Ground-state bootstrap of two planar rotors with nematic coupling

The angles φⱼ have period 2π, and nⱼ = −i ∂/∂φⱼ has no cut-off. H = n₁² + 0.5n₂² + V, with
  V = cos 2φ₁ + 0.5 cos(φ₁ − φ₂) + cos 2φ₂ − cos(2φ₁ − 2φ₂).
Bound the ground energy E₀ on both sides.

Bounds are rounded outwards (lower ones down, upper ones up). Gaps and growth factors come from the printed numbers.

The ground state is invariant under (φ₁, φ₂) → (−φ₁, −φ₂) and (φ₁, φ₂) → (φ₁ + π, φ₂ + π). For an angle θ, write i[H, θ] = 2κm with [θ, m] = i, and V′ = i[m, V]. The stationarity of m sin tθ is the recursion 2κt⟨m cos tθ m⟩ = ⟨V′ sin tθ⟩ − ½κt³⟨cos tθ⟩. For instance, at t = 1:
  θ = 2φ₁: κ = 4, m = 0.5n₁, V′ = −sin 2φ₁ − 0.25 sin(φ₁ − φ₂) + sin(2φ₁ − 2φ₂)
    ⟨m cos θ m⟩ = (−4 − 16⟨cos 2φ₁⟩ − ⟨cos(φ₁ + φ₂)⟩ + 4⟨cos 2φ₂⟩ + 4⟨cos 4φ₁⟩ + ⟨cos(3φ₁ − φ₂)⟩ − 4⟨cos(4φ₁ − 2φ₂)⟩)/64
  θ = 2φ₁ − 2φ₂: κ = 6, m = (2n₁ − n₂)/6, V′ = (−8 sin 2φ₁ − 3 sin(φ₁ − φ₂) + 4 sin 2φ₂ + 12 sin(2φ₁ − 2φ₂))/12
    ⟨m cos θ m⟩ = (12 − 4⟨cos 2φ₁⟩ − 3⟨cos(φ₁ − φ₂)⟩ − 8⟨cos 2φ₂⟩ − 72⟨cos(2φ₁ − 2φ₂)⟩ + 8⟨cos(4φ₁ − 2φ₂)⟩ + 3⟨cos(3φ₁ − 3φ₂)⟩ + 4⟨cos(2φ₁ − 4φ₂)⟩ − 12⟨cos(4φ₁ − 4φ₂)⟩)/288
  θ = φ₁ − φ₂: κ = 1.5, m = (2n₁ − n₂)/3, V′ = (−8 sin 2φ₁ − 3 sin(φ₁ − φ₂) + 4 sin 2φ₂ + 12 sin(2φ₁ − 2φ₂))/6
    ⟨m cos θ m⟩ = (−3 − 12⟨cos(φ₁ + φ₂)⟩ + 3⟨cos(φ₁ − φ₂)⟩ + 8⟨cos(3φ₁ − φ₂)⟩ + 3⟨cos(2φ₁ − 2φ₂)⟩ + 4⟨cos(φ₁ − 3φ₂)⟩ − 12⟨cos(3φ₁ − 3φ₂)⟩)/36

For a real periodic F, H is the local energy ε = (H exp F)/exp F plus a positive form in the operators ∂ⱼ − ∂ⱼF. Take
  F = −0.23 cos 2φ₁ − 0.34 cos(φ₁ − φ₂) − 0.38 cos 2φ₂ + 0.07 cos(2φ₁ − 2φ₂)
  ∂₁F = 0.46 sin 2φ₁ + 0.34 sin(φ₁ − φ₂) − 0.14 sin(2φ₁ − 2φ₂)
  ∂₂F = −0.34 sin(φ₁ − φ₂) + 0.76 sin 2φ₂ + 0.14 sin(2φ₁ − 2φ₂)
  ε = −0.3516 + 0.1332 cos 2φ₁ − 0.2856 cos(φ₁ + φ₂) + 0.0614 cos(φ₁ − φ₂) + 0.3044 cos 2φ₂ + 0.1058 cos 4φ₁ + 0.1564 cos(3φ₁ − φ₂) − 0.4933 cos(2φ₁ − 2φ₂) + 0.1292 cos(φ₁ − 3φ₂) + 0.1444 cos 4φ₂ − 0.0644 cos(4φ₁ − 2φ₂) − 0.0714 cos(3φ₁ − 3φ₂) − 0.0532 cos(2φ₁ − 4φ₂) + 0.0147 cos(4φ₁ − 4φ₂)
A sum of squares proves ε ≥ −1.15, so E₀ ≥ −1.15.

At level L, an operator O combines products of up to L of V's exponentials, and of up to L − 1 with one nⱼ. Every state has ⟨O†O⟩ ≥ 0, and the ground state is stationary and has ⟨O†[H, O]⟩ ≥ 0 too. The least and greatest ⟨H⟩ that they allow bound E₀, by exactly checked semidefinite duals. The gap is from the lower bound to the best trial energy, relative to the energy gained from V, −E₀ ≈ 0.728.

L | operators | lower, from ⟨O†O⟩ alone | lower | upper | gap | seconds
1 | 11 | −1.125 | −0.943 | none | 0.30 | 0.09
2 | 47 | −0.747 | −0.7299 | 0.475 | 0.0029 | 1

Trial states give E₀ ≤ −0.627 (a product state) and E₀ ≤ −0.7278 (all |nⱼ| ≤ 15). With constraints left out at level 2:

restriction | lower | distance from the best trial energy grows by
only multiples of one term's angle | −0.756 | ×13
⟨O†[H, O]⟩ ≥ 0 only at level 1, stationarity kept | −0.743 | ×7.2
no product of two exponentials | −0.778 | ×24
no new operator uses 2φ₁ | −0.752 | ×12
no new operator uses 2φ₂ | −0.768 | ×19

The constraints bound other means too. The last two columns are uncertified.

mean of | certified at level 2, with ⟨H⟩ ≤ the trial energy | an optimum of ⟨O†O⟩ ≥ 0 at level 1 | product state
cos(2φ₁ − 2φ₂) | [0.319, 0.342] | 0.43 | 0.25
cos(φ₁ − φ₂) | [−0.666, −0.589] | −0.58 | −0.61
cos 2φ₁ | [−0.409, −0.377] | −0.50 | −0.43
cos 2φ₂ | [−0.552, −0.515] | −0.60 | −0.59
n₁² | [0.428, 0.494] | 0.39 | 0.49
n₁n₂ | [−0.174, −0.149] | −0.12 | 0 within 10⁻⁴
n₂² | [0.715, 0.815] | 0.61 | 0.91

Second-order perturbation theory gives −0.542, which is provably too high. The harmonic approximation min V + ½Σω, with min V ≈ −3.5 and ω ≈ 2.258, 4.517, gives −0.1125, which is provably too high.